Blume–Capel model on the square-octagon lattice, with J₁, J₂, J₃, J₄ and D

The infinite square-octagon lattice consists of the integer points (x, y) with exactly one coordinate divisible by 3, with metric R² = x² + y². Each site has a spin S = 0 or ±1, and H = Σ J SᵢSⱼ + Σ D Sᵢ², counting each pair once, with couplings labelled by symmetry class.

class | R² | example | pairs per site
1 | 1 | (1,0) to (2,0) | 1/2
2 | 2 | (1,0) to (0,1) | 1
3 | 4 | (−1,0) to (1,0) | 1/2
4 | 5 | (2,0) to (0,1) | 2

Bound the ground-state energy per site, E₀, for (J₁, J₂, J₃, J₄, D) = (−3, −1, 1, 1, 1), (5, 2, −1, 1, 2), (20, 12, 3, 5, 8) and (3, 2, 1, −1, 2).

With spatial averages Q = ⟨S²⟩ and C = ⟨SᵢSⱼ⟩, the energy per site is E = (1/2)J₁C₁ + J₂C₂ + (1/2)J₃C₃ + 2J₄C₄ + DQ. An inequality that holds in every state of a small cluster can be averaged over all the cluster's symmetry images. That makes it a linear constraint on these moments in any configuration, periodic or not. Below, a, b, c, … are the values on a cluster's sites, in order, and brackets give the classes of their pairs. Each step adds a constraint that the last optimum violates, and minimizes E again. The steps were picked from a wider search, with the final certificate known.

For (−3, −1, 1, 1, 1), E = Q − (3/2)C₁ − C₂ + (1/2)C₃ + 2C₄. Term by term, E ≥ −5 at the moments (Q, C₁, C₂, C₃, C₄) = (0, 1, 1, −1, −1).
On the pair a (1,0), b (2,0) [in class 1], the integer N = a−b has ⟨N⟩ = 0 and ⟨N²⟩ = 2Q − 2C₁, so N(N−1) ≥ 0 gives L₁ = Q − C₁ ≥ 0. It was −1 at the last optimum; now linear programming gives E ≥ −4 at (1, 1, 1, −1, −1).
On the triangle a (1,0), b (2,0), c (0,1) [ab in class 1; ac in 2; bc in 4], (2a−b−c)(2a−b−c−1) ≥ 0 gives L₂ = 3Q − 2C₁ − 2C₂ + C₄ ≥ 0. It was −2; now E ≥ −3 at (1, 1, 0, −1, −1).
On the sites of L₂, (3a−2b−c)(3a−2b−c−1) ≥ 0 gives L₃ = 7Q − 6C₁ − 3C₂ + 2C₄ ≥ 0. It was −1; now E ≥ −17/6 at (1, 2/3, 1/3, −1, −1).
On (−1,0), (1,0), (0,2) [ab in 3; ac, bc in 4], ab + ac + bc ≥ −1 in all 3³ states, so L₄ = 1 + C₃ + 2C₄ ≥ 0. It was −2; now E ≥ −11/6 at (1, 2/3, 1/3, 1, −1).
On the sites of L₂, −ab − ac + bc ≥ −1 in all 3³ states, so L₅ = 1 − C₁ − C₂ + C₄ ≥ 0. It was −1; now E ≥ −5/4 at (1/2, 1/2, −1/2, 1, −1).
On (2,0), (0,1) [in class 4], a² + ab ≥ 0 in all 3² states, so L₆ = Q + C₄ ≥ 0. It was −1/2; now E ≥ −6/5 at (3/5, 3/5, −1/5, 1/5, −3/5).
On the sites of L₂, a² + b² − 2ab − ac + bc ≥ 0 in all 3³ states, so L₇ = 2Q − 2C₁ − C₂ + C₄ ≥ 0. It was −2/5; now E ≥ −1 at (1/2, 0, 1/2, 0, −1/2).
The certificate is E + 1 = (1/2)L₄ + (1/2)L₅ + (1/2)L₇, in which no term is negative. From above, a search of periodic cells suggests S = −1 where x ≡ 1, 2 mod 3; otherwise S = +1 (4-site cell). Per cell SᵢSⱼ sums to 2 over 2, −4 over 4, 2 over 2 and −8 over 8 pairs, and the moments are (1, 1, −1, 1, −1), so E₀ = −1.
Relative to the ordering energy (a uniformly random configuration’s energy minus this one’s), 2/3 + 1 = 5/3, the gap went 240%, 180%, 120%, 110%, 50%, 15%, 12%, 0, and dropping one constraint reopens it to 60% (L₄), 30% (L₅) or 12% (L₇).

For (5, 2, −1, 1, 2), E = 2Q + (5/2)C₁ + 2C₂ − (1/2)C₃ + 2C₄. With L₁ to L₇, E ≥ −5 at (0, −1, −1, 1, 0).
On (−1,0), (1,0) [in class 3], (b−a)(b−a−1) ≥ 0 gives L₈ = Q − C₃ ≥ 0. It was −1, but (1, −1, −1, 1, −1) still reaches −5.
On the sites of L₂, ab + ac + bc ≥ −1 in all 3³ states, so L₉ = 1 + C₁ + C₂ + C₄ ≥ 0. It was −2; now E ≥ −5/2 at (0, −1, −1, 0, 1).
On the sites of L₁, a² + b² + 2ab ≥ 0 in all 3² states, so L₁₀ = Q + C₁ ≥ 0. It was −1; now E ≥ −2 at (0, 0, −1, 0, 0).
On the sites of L₂, a² + b² + 2ab + ac + bc ≥ 0 in all 3³ states, so L₁₁ = 2Q + 2C₁ + C₂ + C₄ ≥ 0. It was −1; now E ≥ −4/3 at (1/3, 1/3, −1, 1/3, −1/3).
On the sites of L₂, a² + c² + ab + 2ac + bc ≥ 0 in all 3³ states, so L₁₂ = 2Q + C₁ + 2C₂ + C₄ ≥ 0. It was −4/3; now E ≥ −6/5 at (3/5, −1/5, −1/5, 3/5, −3/5).
On the sites of L₂, b² + c² + ab + ac + 2bc ≥ 0 in all 3³ states, so L₁₃ = 2Q + C₁ + C₂ + 2C₄ ≥ 0. It was −2/5; now E ≥ −7/6 at (2/3, −1/3, −1/3, 2/3, −1/3).
On a (1,0), b (2,0), c (0,1), d (3,1), e (0,2), f (1,3), add these lines, whose means follow the arrows:
  5(a² + c²) + 4(b² + e²) + 3(d² + f²) → 24Q
  9(ab + ce) → 18C₁
  6(ac + bd + ef) → 18C₂
  7(ad + cf) + 5(ae + bc) → 24C₄
  4be − 4df → 0, in a further class 5, with R² = 8
Over 3⁶ states the least sum is 0, so L₁₄ = 4Q + 3C₁ + 3C₂ + 4C₄ ≥ 0. It was −2/3; now E ≥ −9/8 at (3/4, −1/2, −1/2, 3/4, 0).
The certificate is E + 9/8 = (1/2)L₈ + (9/8)L₉ + (9/16)L₁₁ + (1/16)L₁₂ + (1/16)L₁₄. Take S = 0 at (−1,0), (1,0), (−1,3), (1,3); S = −1 at (0,−1), (3,−1), (0,1), (3,1), (2,3), (4,3); otherwise S = +1, with periods (6,0), (0,6) (16-site cell). Per cell SᵢSⱼ sums to −4 over 8, −8 over 16, 6 over 8 and 0 over 32 pairs, which matches the optimum, so E₀ = −9/8.
Relative to the ordering energy, 4/3 + 9/8 = 59/24, the gap went 158%, 158%, 56%, 36%, 8.5%, 3.1%, 1.7%, 0, and dropping one constraint reopens it to 5.1% (L₈), 15% (L₉), 6.5% (L₁₁), 1.7% (L₁₂) or 1.7% (L₁₄). For general couplings the multipliers are −J₃/2 on L₈, (2J₁ + 4J₂ − 3J₃ − 6D)/8 on L₉, (6J₁ − 4J₂ + J₃ − 16J₄ + 2D)/16 on L₁₁, (12J₂ + J₃ + 2D − 2J₁ − 16J₄)/16 on L₁₂ and (J₃ + 16J₄ + 2D − 2J₁ − 4J₂)/16 on L₁₄. Varying D alone, the proof holds for 3/2 ≤ D ≤ 7/2. Below 3/2 the structure is beaten by S = −1 where 3x + y ≡ 0, 1, 5 mod 6; otherwise S = +1 (8-site cell), with moments (1, −1, −1, 1, 1). Above 7/2 it is beaten by S = 0 everywhere, with moments (0, 0, 0, 0, 0).

For (20, 12, 3, 5, 8), E = 8Q + 10C₁ + 12C₂ + (3/2)C₃ + 10C₄. With L₁ to L₁₄, E ≥ −13/2 at (3/4, −1/2, −1/2, −1, 0).
On (−1,0), (1,0), (0,1) [ac, bc in 2; ab in 3], a² + b² + 2ab + ac + bc ≥ 0 in all 3³ states, so L₁₅ = Q + C₂ + C₃ ≥ 0. It was −3/4; now E ≥ −43/8 at (3/4, −1/2, −1/2, −1/4, 0).
On a (0,−1), b (1,0), c (2,0), d (0,1), add:
  3b² + a² + c² + d² → 6Q
  5bc → 5C₁
  4(ab + bd) → 8C₂
  2ad → 2C₃
  3(ac + cd) → 6C₄
Over 3⁴ states the least sum is −1, so L₁₆ = 1 + 6Q + 5C₁ + 8C₂ + 2C₃ + 6C₄ ≥ 0. It was −3/2; now E ≥ −17/4 at (3/4, −1/2, −1/2, 1/2, 0).
The certificate is E + 17/4 = (7/2)L₉ + (7/8)L₁₁ + (5/8)L₁₂ + (1/8)L₁₄ + (3/4)L₁₆. Take S = 0 where 2x + 3y ≡ 2, 5 mod 6; S = −1 for 0, 4; otherwise S = +1 (8-site cell). Per cell SᵢSⱼ sums to −2 over 4, −4 over 8, 2 over 4 and 0 over 16 pairs, which matches the optimum, so E₀ = −17/4.
Relative to the ordering energy, 16/3 + 17/4 = 115/12, the gap went 23%, 12%, 0, and dropping one constraint reopens it to 12% (L₉), 2.6% (L₁₁), 1.6% (L₁₂), 0.87% (L₁₄) or 12% (L₁₆). For general couplings the multipliers are (J₁ + 2J₂ − 2J₃ − 3D)/4 on L₉, (3J₁ − 2J₂ + J₃ − 8J₄ + D)/8 on L₁₁, (6J₂ + D − J₁ − 5J₃ − 8J₄)/8 on L₁₂, (8J₄ + D − J₁ − 2J₂ − J₃)/8 on L₁₄ and J₃/4 on L₁₆. Varying J₃ alone, the proof holds for 0 ≤ J₃ ≤ 4. Below 0 the structure is beaten by S = 0 at (−1,0), (1,0), (−1,3), (1,3); S = −1 at (0,−1), (3,−1), (0,1), (3,1), (2,3), (4,3); otherwise S = +1, with periods (6,0), (0,6) (16-site cell), with moments (3/4, −1/2, −1/2, 3/4, 0). Above 4 it is beaten by S = −1 where x + y ≡ 1 mod 3; otherwise S = +1 (4-site cell), with moments (1, −1, 0, −1, 0).

For (3, 2, 1, −1, 2), E = 2Q + (3/2)C₁ + 2C₂ + (1/2)C₃ − 2C₄. With L₁ to L₁₆, E ≥ −7/2 at (1, −1, −1, 0, 1).
On the sites of L₄, (a+b−2c)(a+b−2c−1) ≥ 0 gives L₁₇ = 3Q + C₃ − 4C₄ ≥ 0. It was −1; now E ≥ −3 at (1, −1, −1, 1, 1).
The certificate is E + 3 = (3/2)L₁₀ + (1/2)L₁₇ + (1 − Q) + 2(1 + C₂). Take S = −1 where 3x + y ≡ 0, 1, 5 mod 6; otherwise S = +1 (8-site cell). Per cell SᵢSⱼ sums to −4 over 4, −8 over 8, 4 over 4 and 16 over 16 pairs, which matches the optimum, so E₀ = −3.
Relative to the ordering energy, 4/3 + 3 = 13/3, the gap went 12%, 0, and dropping one constraint reopens it to 12% (L₁₇). Dropping just L₁₀ costs nothing. The simpler choice of S = −1 where x + y ≡ 1 mod 3; otherwise S = +1 (4-site cell) has moments (1, −1, 0, −1, 0), so the certificate's nonzero terms are L₁₇ = 2 and 1 + C₂ = 1, and it lies (1/2)·2 + 2·1 = 3 above the lower bound.

The searches whose results were kept took 0.1 s.